Ground-state bootstrap of coupled anharmonic modes

On the whole of ℝ², with ħ = 1, H = ½(p_x² + p_y²) + V and
  V = 0.5x² + x⁴ + 0.25y⁴ + 0.1x²y − 0.25xy + 0.1y³.
Bound the ground energy E₀ on both sides.

Bounds, including derived ones, are rounded outwards (lower ones down, upper ones up). Widths, growth factors and percentages come from the printed numbers, and keep two significant digits.

The partial derivatives of V are
  V_x = 4x³ + 0.2xy + x − 0.25y
  V_y = y³ + 0.1x² + 0.3y² − 0.25x
Stationarity, ⟨[H, O]⟩ = 0, gives
  O = xp_x: ⟨p_x²⟩ = 4⟨x⁴⟩ + 0.2⟨x²y⟩ + ⟨x²⟩ − 0.25⟨xy⟩
  O = yp_y: ⟨p_y²⟩ = ⟨y⁴⟩ + 0.1⟨x²y⟩ + 0.3⟨y³⟩ − 0.25⟨xy⟩
  O = p_x: 4⟨x³⟩ + 0.2⟨xy⟩ + ⟨x⟩ − 0.25⟨y⟩ = 0
  O = p_y: ⟨y³⟩ + 0.1⟨x²⟩ + 0.3⟨y²⟩ − 0.25⟨x⟩ = 0
So E₀ = ⟨ε⟩, with ε = 3x⁴ + 0.75y⁴ + 0.25x²y + 0.25y³ + x² − 0.5xy.

Every state has ⟨O†O⟩ ≥ 0, and the ground state also has ⟨O†[H, O]⟩ ≥ 0, as O cannot lower its energy. For O = ∂_x + W, with a polynomial W, these are ⟨P⟩ ≥ 0 and ⟨N⟩ ≥ 0, where
  P = xV_x + W² − W_x, N = ½V_xx − 2WV_x + 0.5|∇W|², and likewise in the other variables.

From below:
  O = ∂_x + 1.5x − 0.1y: P₁ = 4x⁴ + 0.2x²y + 3.25x² − 0.55xy + 0.01y² − 1.5
  O = ∂_y + 0.1 − 0.1x + 0.8y + 0.1x²: P₂ = 0.01x⁴ + y⁴ − 0.02x³ + 0.26x²y + 0.3y³ + 0.03x² − 0.41xy + 0.64y² − 0.02x + 0.16y − 0.79
  ε − 0.5P₁ − 0.5P₂ = 0.995x⁴ + 0.25y⁴ + 0.01x³ + 0.02x²y + 0.1y³ − 0.64x² − 0.02xy − 0.325y² + 0.01x − 0.08y + 1.145
This equals 0.91 + vᵀGv, where the positive pivots of G's Gaussian elimination show that it is a sum of squares:
  v = (y², x², y, x, 1), G = [0.25, 0, 0.05, 0, −0.17; 0, 0.995, 0.01, 0.005, −0.332; 0.05, 0.01, 0.015, −0.01, −0.04; 0, 0.005, −0.01, 0.024, 0.005; −0.17, −0.332, −0.04, 0.005, 0.235], pivots ≈ 0.25, 1.0, 0.0049, 0.0034, 0.0067
Hence E₀ ≥ 0.91.

From above:
  O = ∂_x + 2.6x: N₃ = −20.8x⁴ − 1.04x²y + 0.8x² + 1.3xy + 0.1y + 3.88
  O = ∂_y + 1.7y: N₄ = −3.4y⁴ − 0.34x²y − 1.02y³ + 0.85xy + 1.5y² + 0.3y + 1.445
  −ε − 0.2N₃ − 0.3N₄ = 1.16x⁴ + 0.27y⁴ + 0.06x²y + 0.056y³ − 1.16x² − 0.015xy − 0.45y² − 0.11y − 1.2095
This equals −1.75 + vᵀGv:
  v = (y², xy, x², y, 1), G = [0.27, 0, −0.01, 0.028, −0.24; 0, 0.02, 0, 0, −0.0075; −0.01, 0, 1.16, 0.03, −0.58; 0.028, 0, 0.03, 0.03, −0.055; −0.24, −0.0075, −0.58, −0.055, 0.5405], pivots ≈ 0.27, 0.020, 1.2, 0.026, 0.017
Hence E₀ ≤ 1.75.

Give weight 1 to x and y and weight 2 to each momentum. Both conditions, for all O up to a total weight, and stationarity, for products of two such O, form a semidefinite program in the moments. Its least and greatest ⟨H⟩ bound E₀, and its duals are checked exactly. The width between the bounds is relative to the zero-point energy, E₀ − min V ≈ 1.22.

constraints | free moments | lower | upper | width | seconds
⟨V⟩ with position moments only | 14 | −0.0057 | none | — | 0.01
weight 2, without ⟨O†[H, O]⟩ ≥ 0 | 11 | 0.93 | none | — | 0.03
weight 2 (8 operators) | 17 | 0.93 | 1.68 | 0.61 | 0.03
weight 3 (16 operators) | 35 | 1.2095 | 1.242 | 0.027 | 0.1
weight 4 (30 operators) | 52 | 1.211992 | 1.21249 | 4.1×10⁻⁴ | 0.5
weight 5 (50 operators) | 85 | 1.21200339 | 1.21200403 | 5.2×10⁻⁷ | 3
weight 6 (80 operators) | 115 | 1.21200341 | 1.21200343 | 1.6×10⁻⁸ | 11

Trial states give E₀ ≤ 1.2146 (Hartree product) and E₀ ≤ 1.21200342 (44 oscillator states a variable). The bootstrap's upper bound passes the first at weight 4.

With constraints left out at weight 4, each bound's distance from the opposite end of the best interval, [1.21200341, 1.21200342], grows by the factor in brackets:

restriction | lower | upper
no product of two momenta | 1.211913 (×7.9) | 1.21250 (×1.0)
no O above weight 2 mixes variables | 1.211974 (×2.6) | 1.21285 (×1.7)
⟨O†O⟩ only without momenta | 0.93 (×25000) | 1.286 (×150)
⟨O†O⟩ only to weight 3 | 1.2095 (×220) | 1.2215 (×20)
no O of weight 4 acts on y | 1.2106 (×120) | 1.228 (×33)

The same constraints bound other means. The further columns are uncertified.

mean of | certified at weight 4 | a loose optimum at weight 2, without ⟨O†[H, O]⟩ ≥ 0 | Hartree product state
x | [−0.00934, −0.00908] | −0.0079 | −0.0084
y | [−0.12603, −0.12525] | −0.12 | −0.13
x² | [0.25842, 0.25881] | 0.33 | 0.26
y² | [0.4767, 0.4783] | 0.66 | 0.48
xy | [0.02083, 0.02114] | 0.048 | 0.0011
x⁴ | [0.18430, 0.18450] | 0.11 | 0.18
p_x² | [0.98382, 0.98420] | 0.76 | 0.98

The variance of x is at least 0.258, so the dipole sum rule makes its polarizability at least 4 × 0.258² ≥ 0.266. A Gaussian with variances 0.25 and 0.44, centred at (−0.01, −0.12), gives E₀ ≤ 1.2323, above the best upper bound by 1.7% of the zero-point energy. The harmonic approximation min V + ½Σω, with min V ≈ −0.0056 and ω ≈ 0.50, 1.08, gives 0.7844, which is provably too low.